Ising model on the stacked kagome lattice, with J₁, J₁′, J₂, J₃, J₄ and h

The infinite stacked kagome lattice consists of the integer points (x, y, z) with x and y not both even, with metric R² = x² + xy + y² + z². Each site has a spin σ = ±1, and H = Σ J σᵢσⱼ − Σ h σᵢ, counting each pair once, with couplings labelled by symmetry class.

class | R² | example | pairs per site
1 | 1 | (1,0,0) to (0,1,0), Δz = 0 | 2
1′ | 1 | (1,0,0) to (1,0,1), Δz = ±1 | 1
2 | 2 | (0,1,0) to (1,0,1) | 4
3 | 3 | (−1,0,0) to (0,1,0) | 2
4 | 4 | (−1,0,0) to (0,1,1), Δz = ±1 | 4

Bound the ground-state energy per site, E₀, for (J₁, J₁′, J₂, J₃, J₄, h) = (8, 5, 2, −3, 2, 64), (20, 11, 10, −3, 1, 3), (12, 11, −5, 13, 10, 171) and (10, 6, 6, 5, −3, 86).

With spatial averages M = ⟨σ⟩ and C = ⟨σᵢσⱼ⟩, the energy per site is E = 2J₁C₁ + J₁′C₁′ + 4J₂C₂ + 2J₃C₃ + 4J₄C₄ − hM. An inequality that holds in every state of a small cluster can be averaged over all the cluster's symmetry images. That makes it a linear constraint on these moments in any configuration, periodic or not. Below, a, b, c, … are the values on a cluster's sites, in order, and brackets give the classes of their pairs. Each step adds a constraint that the last optimum violates, and minimizes E again. The steps were picked from a wider search, with the final certificate known.

For (8, 5, 2, −3, 2, 64), E = −64M + 16C₁ + 5C₁′ + 8C₂ − 6C₃ + 8C₄. Term by term, E ≥ −107 at the moments (M, C₁, C₁′, C₂, C₃, C₄) = (1, −1, −1, −1, 1, −1).
On the pair a (1,0,0), b (0,1,0) [in class 1], L₁ = ⟨(1−a)(1−b)⟩ = 1 − 2M + C₁ ≥ 0. It was −2 at the last optimum; now linear programming gives E ≥ −75 at (1, 1, −1, −1, 1, −1).
On (−1,0,0), (0,1,1) [in class 4], L₂ = ⟨(1−a)(1−b)⟩ = 1 − 2M + C₄ ≥ 0. It was −2; now E ≥ −59 at (1, 1, −1, −1, 1, 1).
On (0,1,0), (1,0,1) [in class 2], L₃ = ⟨(1−a)(1−b)⟩ = 1 − 2M + C₂ ≥ 0. It was −2; now E ≥ −43 at (1, 1, −1, 1, 1, 1).
On (1,0,0), (1,0,1) [in class 1′], L₄ = ⟨(1−a)(1−b)⟩ = 1 − 2M + C₁′ ≥ 0. It was −2, but (0, −1, −1, −1, 1, −1) still reaches −43.
On the triangle a (1,0,0), b (0,1,0), c (1,1,1) [ab in class 1; ac, bc in 2], ⟨(a+b+c)²⟩ = 3 + 2C₁ + 4C₂ ≥ 1, as the sum is odd, so L₅ = 1 + C₁ + 2C₂ ≥ 0. It was −2; now E ≥ −119/3 at (1/3, −1/3, −1/3, −1/3, 1, −1/3).
On the tetrahedron a (1,0,0), b (0,1,0), c (1,0,1), d (1,1,1) [ab, cd in 1; ac in 1′; ad, bc, bd in 2], ⟨(a+b+c+d−1)²⟩ = 5 − 8M + 4C₁ + 2C₁′ + 6C₂ ≥ 1, so L₆ = 2 − 4M + 2C₁ + C₁′ + 3C₂ ≥ 0. It was −4/3; now E ≥ −38 at (1/2, 0, 0, 0, 1, 0).
On a (1,0,0), b (0,1,0), c (1,1,0), d (1,0,1), e (0,1,1) [ab, ac, bc, de in 1; ad, be in 1′; ae, bd, cd, ce in 2], ⟨(a+b+c+d+e−2)²⟩ = 9 − 20M + 8C₁ + 4C₁′ + 8C₂ ≥ 1, so L₇ = 2 − 5M + 2C₁ + C₁′ + 2C₂ ≥ 0. It was −1/2; now E ≥ −37 at (3/5, 1/5, 1/5, 1/5, 1, 1/5).
On a (1,0,0), b (0,1,0), c (1,1,0), d (1,0,1), e (0,1,1), f (1,1,1) [ab, ac, bc, de, df, ef in 1; ad, be, cf in 1′; ae, af, bd, bf, cd, ce in 2], ⟨(a+b+c+d+e+f−3)²⟩ = 15 − 36M + 12C₁ + 6C₁′ + 12C₂ ≥ 1, so L₈ = 7 − 18M + 6C₁ + 3C₁′ + 6C₂ ≥ 0. It was −4/5; now E ≥ −109/3 at (2/3, 1/3, 1/3, 1/3, 1, 1/3).
The certificate is E + 109/3 = 11L₁ + 8L₂ + 3L₃ + (5/2)L₄ + (5/6)L₈ + 6(1 − C₃), in which no term is negative. From above, a search of periodic cells suggests σ = −1 only where 2x − 2y + 3z ≡ 0 mod 6 (18-site cell). Per cell 12 of 36, 6 of 18, 24 of 72, 0 of 36 and 24 of 72 pairs are antiparallel, which matches the optimum, so E₀ = −109/3.
Relative to the ordering energy (a uniformly random configuration’s energy minus this one’s), 109/3, the gap went 194%, 106%, 62%, 18%, 18%, 9.2%, 4.6%, 1.8%, 0, and dropping one constraint reopens it to 20% (L₁), 35% (L₂), 5.5% (L₃), 9.2% (L₄) or 1.8% (L₈). For general couplings the multipliers are (h − 2J₁′ − 8J₂ − 8J₄)/2 on L₁, 4J₄ on L₂, (h − 4J₁ − 2J₁′ − 8J₄)/2 on L₃, (2J₁′ + h − 4J₁ − 8J₂ − 8J₄)/4 on L₄, (4J₁ + 2J₁′ + 8J₂ + 8J₄ − h)/12 on L₈ and −2J₃ on (1 − C₃). Varying h alone, the proof holds for 58 ≤ h ≤ 74. Below 58 the structure is beaten by σ = −1 only where x − y + z ≡ 0 mod 3 (9-site cell), with moments (1/3, −1/3, −1/3, 1/3, 1, −1/3). Above 74 it is beaten by σ = +1 everywhere, with moments (1, 1, 1, 1, 1, 1).

For (20, 11, 10, −3, 1, 3), E = −3M + 40C₁ + 11C₁′ + 40C₂ − 6C₃ + 4C₄. With L₁ to L₈, E ≥ −241/4 at (−1/4, −1, −1, 0, 1, −1).
On (1,0,0), (0,1,0), (1,1,0) [all pairs in class 1], (a+b+c)² ≥ 1 gives L₉ = 1 + 3C₁ ≥ 0. It was −2; now E ≥ −283/6 at (−1/6, −1/3, −1, −1/3, 1, −1).
On (1,0,0), (0,1,0), (1,0,1) [ab in 1; ac in 1′; bc in 2], (a+b+c)² ≥ 1 gives L₁₀ = 1 + C₁ + C₁′ + C₂ ≥ 0. It was −2/3; now E ≥ −121/3 at (0, −1/3, −1/3, −1/3, 1, −1).
On (0,−1,0), (1,0,0), (1,0,1) [bc in 1′; ab in 3; ac in 4], (a−b+c)² ≥ 1 gives L₁₁ = 1 − C₁′ − C₃ + C₄ ≥ 0. It was −2/3; now E ≥ −113/3 at (0, −1/3, −1/3, −1/3, 1, −1/3).
On the sites of L₇, ⟨(a+b+c+d+e)²⟩ = 5 + 8C₁ + 4C₁′ + 8C₂ ≥ 1, so L₁₂ = 1 + 2C₁ + C₁′ + 2C₂ ≥ 0. It was −2/3; now E ≥ −169/6 at (1/6, −1/3, 1/3, −1/3, 1, 1/3).
On the sites of L₇, ⟨(a+b+2c+d+e−1)²⟩ = 9 − 12M + 12C₁ + 4C₁′ + 12C₂ ≥ 1, so L₁₃ = 2 − 3M + 3C₁ + C₁′ + 3C₂ ≥ 0. It was −1/6; now E ≥ −28 at (1/9, −1/3, 1/3, −1/3, 1, 1/3).
On the sites of L₈, ⟨(a+b+c+d+e+f−1)²⟩ = 7 − 12M + 12C₁ + 6C₁′ + 12C₂ ≥ 1, so L₁₄ = 1 − 2M + 2C₁ + C₁′ + 2C₂ ≥ 0. It was −2/9; now E ≥ −83/3 at (0, −1/3, 1/3, −1/3, 1, 1/3).
The certificate is E + 83/3 = 5L₅ + (5/3)L₉ + 4L₁₁ + (27/2)L₁₂ + (3/2)L₁₄ + 2(1 − C₃). Take σ = −1 only where 2x − 2y + 3z ≡ 0, 1, 3 mod 6 (18-site cell). Per cell 24 of 36, 6 of 18, 48 of 72, 0 of 36 and 24 of 72 pairs are antiparallel, which matches the optimum, so E₀ = −83/3.
Relative to the ordering energy, 83/3, the gap went 118%, 70%, 46%, 36%, 1.8%, 1.2%, 0, and dropping one constraint reopens it to 12% (L₅), 12% (L₉), 19% (L₁₁), 33% (L₁₂) or 1.2% (L₁₄). As C₁′ = 1/3 − L₅ − (1/3)L₉ + L₁₂, any configuration within ε of E₀ has 1/3 − (1/5)ε ≤ C₁′ ≤ 1/3 + (2/27)ε.

For (12, 11, −5, 13, 10, 171), E = −171M + 24C₁ + 11C₁′ − 20C₂ + 26C₃ + 40C₄. With L₁ to L₁₄, E ≥ −142 at (1, 1, 1, 1, −1, 1).
On (−1,0,0), (0,1,0) [in class 3], L₁₅ = ⟨(1−a)(1−b)⟩ = 1 − 2M + C₃ ≥ 0. It was −2; now E ≥ −332/3 at (1/3, −1/3, −1/3, 1, −1/3, −1/3).
On the sites of L₅, (a+b−c)² ≥ 1 gives L₁₆ = 1 + C₁ − 2C₂ ≥ 0. It was −4/3; now E ≥ −292/3 at (1/3, −1/3, −1/3, 1/3, −1/3, −1/3).
On the tetrahedron a (1,0,0), b (−1,1,0), c (0,−1,1), d (1,0,1) [ad in 1′; ab, cd in 3; ac, bc, bd in 4], ⟨(a+b+c+d−1)²⟩ = 5 − 8M + 2C₁′ + 4C₃ + 6C₄ ≥ 1, so L₁₇ = 2 − 4M + C₁′ + 2C₃ + 3C₄ ≥ 0. It was −4/3; now E ≥ −191/2 at (1/2, 0, 0, 1/2, 0, 0).
On a (1,−1,0), b (−1,0,0), c (0,1,0), d (−1,0,1), e (0,1,1) [bd, ce in 1′; ab, ac, bc, de in 3; ad, ae, be, cd in 4], ⟨(a+b+c+d+e−2)²⟩ = 9 − 20M + 4C₁′ + 8C₃ + 8C₄ ≥ 1, so L₁₈ = 2 − 5M + C₁′ + 2C₃ + 2C₄ ≥ 0. It was −1/2; now E ≥ −472/5 at (3/5, 1/5, 1/5, 3/5, 1/5, 1/5).
On a (1,−1,0), b (−1,0,0), c (0,1,0), d (1,−1,1), e (−1,0,1), f (0,1,1) [ad, be, cf in 1′; ab, ac, bc, de, df, ef in 3; ae, af, bd, bf, cd, ce in 4], ⟨(a+b+c+d+e+f−3)²⟩ = 15 − 36M + 6C₁′ + 12C₃ + 12C₄ ≥ 1, so L₁₉ = 7 − 18M + 3C₁′ + 6C₃ + 6C₄ ≥ 0. It was −4/5; now E ≥ −281/3 at (2/3, 1/3, 1/3, 2/3, 1/3, 1/3).
The certificate is E + 281/3 = 14L₁ + (69/2)L₂ + (33/4)L₄ + (41/2)L₁₅ + 10L₁₆ + (11/12)L₁₉. Take σ = −1 only at (0,1,0), (1,1,1), with periods (2,0,0), (0,0,2), (−2,4,0) (12-site cell). Per cell 8 of 24, 4 of 12, 8 of 48, 8 of 24 and 16 of 48 pairs are antiparallel, which matches the optimum, so E₀ = −281/3.
Relative to the ordering energy, 281/3, the gap went 52%, 18%, 3.9%, 2.0%, 0.78%, 0, and dropping one constraint reopens it to 3.3% (L₁), 12% (L₂), 12% (L₄), 15% (L₁₅), 7.1% (L₁₆) or 0.78% (L₁₉). The simpler choice of σ = +1 everywhere has moments (1, 1, 1, 1, 1, 1), so the certificate's nonzero term is L₁₉ = 4, and it lies (11/12)·4 = 11/3 above the lower bound.

For (10, 6, 6, 5, −3, 86), E = −86M + 20C₁ + 6C₁′ + 24C₂ + 10C₃ − 12C₄. With L₁ to L₁₉, E ≥ −158/3 at (1/3, −1/3, 1, −1/3, −1/3, 1).
On (−1,0,0), (0,1,0), (1,−1,1) [ab in 3; ac, bc in 4], (a+b−c)² ≥ 1 gives L₂₀ = 1 + C₃ − 2C₄ ≥ 0. It was −4/3; now E ≥ −136/3 at (2/3, 1/3, 1/3, 1/3, 1/3, 2/3).
The certificate is E + 136/3 = 9L₁ + 13L₃ + (1/2)L₄ + (11/6)L₈ + 4L₁₅ + 6L₂₀. Take σ = −1 only at (0,1,0), (1,3,1), with periods (2,0,0), (0,0,2), (−2,4,0) (12-site cell). Per cell 8 of 24, 4 of 12, 16 of 48, 8 of 24 and 8 of 48 pairs are antiparallel, which matches the optimum, so E₀ = −136/3.
Relative to the ordering energy, 136/3, the gap went 16%, 0, and dropping one constraint reopens it to 8.3% (L₁), 19% (L₃), 1.5% (L₄), 3.2% (L₈), 2.5% (L₁₅) or 16% (L₂₀). For general couplings the multipliers are (h − 2J₁′ − 8J₂ − 4J₃ − 4J₄)/2 on L₁, (h − 4J₁ − 2J₁′ − 4J₃ − 4J₄)/2 on L₃, (2J₁′ + h − 4J₁ − 8J₂ − 4J₃ − 4J₄)/4 on L₄, (4J₁ + 2J₁′ + 8J₂ + 4J₃ + 4J₄ − h)/12 on L₈, 2J₃ + 2J₄ on L₁₅ and −2J₄ on L₂₀. Varying J₃ alone, the proof holds for 3 ≤ J₃ ≤ 11/2.

The searches whose results were kept took 1 s.